Bounds from closed walks for the attractive Hubbard model on the two-leg ladder at n = 1

Spin-½ electrons move on an infinite one-dimensional lattice with sites A and B in each cell. Each cell's bonds, with the far end's cell offset in brackets, are of two types:
  α (legs): A–A(1), B–B(1), with t = 1
  β (rungs): A–B, with t = 0.7
Each site has three bonds.

  H = −Σ_bonds t T_ij + Σ_sites U d_i,

with T_ij = Σ_σ (c†_iσ c_jσ + h.c.), n_i = n_i↑ + n_i↓ and d_i = n_i↑ n_i↓. Here U = −6. There is n = 1 electron per site, and e is the ground-state energy per site. What do closed walks prove about e and ⟨d⟩?

Bounds are rounded outwards (lower ones down, upper ones up). Gaps come from the printed bounds, as does the percentage after “at least”, which is rounded down.

The Langer–Mattis bound. The lattice is bipartite, so averaging over particle–hole conjugation makes every ⟨n_iσ⟩ = ½. Then b_iσ = (2n_i,−σ − 1)c_iσ has {b, b†} = 1 and ⟨{c, b†}⟩ = 0, so c and b obey Pauli's principle as two orbitals would. Since d = (c†b + b†c)/4 + n_σ/2, H is quadratic in them apart from U/4 per site, and a level ε of the hopping matrix gives the block [[ε, −0.75], [−0.75, 0]] for each spin. Filling the negative levels gives
  e ≥ −1.5 − avg √(ε² + 2.25),
where avg is the mean over that matrix's spectrum. The Fermi sea in a staggered potential ±Δ, averaged over its sign, has ⟨d_i⟩ = ¼ + m_i², m_i being its staggered shift of ⟨n_i↑⟩. With |U|m² ≥ 2Δm − Δ²/|U|,
  e ≤ −1.5 + Δ²/6 − avg √(ε² + Δ²).

At wave number k the levels solve ε² + (4 cos k)ε + 1.51 + 2 cos 2k = 0. Let w count the walks of j steps to each site, weighted by the product of their t. Then Σw², averaged over the start, is M_2j = avg ε^2j.
  From A (and likewise B), by j:
    1: 1 on A(−1), A(1); 0.7 on B. Σw² = 2.49.
    2: 2.49 on A; 1.4 on B(−1), B(1); 1 on A(−2), A(2). Σw² = 12.1201.
    3: 4.543 on B; 4.47 on A(−1), A(1); 2.1 on B(−2), B(2); 1 on A(−3), A(3). Σw² = 71.420649.
    4: 12.1201 on A; 9.772 on B(−1), B(1); 6.94 on A(−2), A(2); 2.8 on B(−3), B(3); 1 on A(−4), A(4). Σw² ≈ 451.89.
Carried on to j = 6, this gives M_2 = 2.49, M_4 = 12.1201, M_6 = 71.420649, M_8 ≈ 451.89, M_10 ≈ 2957.4 and M_12 ≈ 19742. Numbers marked ≈ are rounded from exact fractions, which the later steps use.

In x = ε², the square root has negative even derivatives and positive odd ones. So Gauss's quadrature overestimates its mean, and Radau's, with an extra node at x = 0, underestimates it.
  One Gauss node, at M_2: e ≥ −1.5 − √(2.49 + 2.25) ≥ −3.6772.
  One Radau node, at M_4/M_2 ≈ 4.8675 with weight M_2²/M_4 ≈ 0.51156, and Δ = 2.6: −1.5 + 169/150 − (0.48844) × 2.6 − (0.51156)√(4.8675 + 6.76) gives e ≤ −3.3876.
More nodes are zeros of the orthogonal polynomials P_(j+1) = εP_j − a_j P_(j−1), with a_j = 2.49, 592/249, ≈2.0990, ≈1.4230, ≈1.9362, ≈2.0347. An equation with ≈ has rounded coefficients, and the nodes solve the exact one. Each sum is of weight × square root, and its bound is certified from unrounded values.
  Gauss, to M_6: x² − 6.9665x + 5.2265 ≈ 0 at 0.85522 and 6.11127; 0.68897 × 1.76216 + 0.31103 × 2.89159 ≈ 2.11345, so e ≥ −3.6135.
  Radau, to M_8, Δ = 2.6: x² − 8.3895x + 12.153 ≈ 0 at 1.86173 and 6.52776; 0.27839 × 2.60000 + 0.47589 × 2.93628 + 0.24572 × 3.64524 ≈ 3.01687, so e ≤ −3.3902.
  Gauss, to M_10: x³ − 10.326x² + 25.641x − 10.119 ≈ 0 at 0.48488, 3.09265 and 6.74812; 0.51957 × 1.65375 + 0.27464 × 2.31142 + 0.20579 × 2.99969 ≈ 2.11135, so e ≥ −3.6114.
  Radau, to M_12, Δ = 2.6: x³ − 12.36x² + 42.711x − 34.847 ≈ 0 at 1.18085, 4.27243 and 6.90708; 0.19755 × 2.60000 + 0.44984 × 2.81795 + 0.18094 × 3.32151 + 0.17167 × 3.69690 ≈ 3.01690, so e ≤ −3.3902.
Walks of 16, 24 or 32 steps give −3.6112 ≤ e ≤ −3.3902, in <0.1 s. By Radau's rule the lower formula is at most −3.6111.

Anderson's bound instead spreads one cell of H − μN over equivalent terms of an operator h on the sites A0 B0 A1 B1 A2 B2, numbered from 1, and takes its lowest level over all particle numbers. Sites are named by position, so B1 is site B of cell 1. The best weights, at μ = −2.95, round to
  h = −2(T_13 + T_24 + T_35 + T_46)/4 − 0.13(T_12 + T_56)/2 − 0.57 T_34 − 2.24(d_1 + d_2 + d_5 + d_6)/4 − 9.76(d_3 + d_4)/2 + 1.05(n_1 + n_2 + n_5 + n_6)/4 + 4.85(n_3 + n_4)/2.
With 0, 1, 2, … electrons the lowest levels are about 0.00, −0.06, −0.79, −0.76, −1.22, −1.11, −1.304, −1.15, −1.292, −0.86, −0.92, −0.23, −0.20. The proved minimum gives e ≥ [−1.3041 − 2.95 × 2]/2 ≥ −3.6021.
Below, U varies, and the best bounds' gap is relative to U/2 minus the upper bound.
U | Langer–Mattis | cluster | upper bound | gap
−1.5 | −1.8089 | −1.9769 | −1.7274 | 8.3%
−3 | −2.3604 | −2.4567 | −2.1780 | 27%
−6 | −3.6112 | −3.6021 | −3.3902 | 54%
−12 | −6.3719 | −6.3104 | −6.2041 | 52%
−24 | −12.2011 | −12.1507 | −12.1033 | 46%
The cluster is better at U = −6, −12 and −24. At large |U| the two formulas tend to U/2 − 4.98/|U| and U/2 − 2.49/|U|.

At U = −6, a matrix-product state of bond dimension 100 improves the upper bound to −3.4680, so at least 35% of the gap between the two 32-step bounds lies on the upper side. Thus −3.6021 ≤ e ≤ −3.4680. The lower bound comes from the cluster, as worked above. Since e is concave in U with slope ⟨d⟩, the chord to U = −3 gives ⟨d⟩ ≥ (−2.3604 + 3.4680)/3 ≥ 0.369, and that to U = −12 gives ⟨d⟩ ≤ (−3.4680 + 6.3104)/6 ≤ 0.474. Uncertified, the lower formula's slope is 0.438, and the best trial state has 0.437.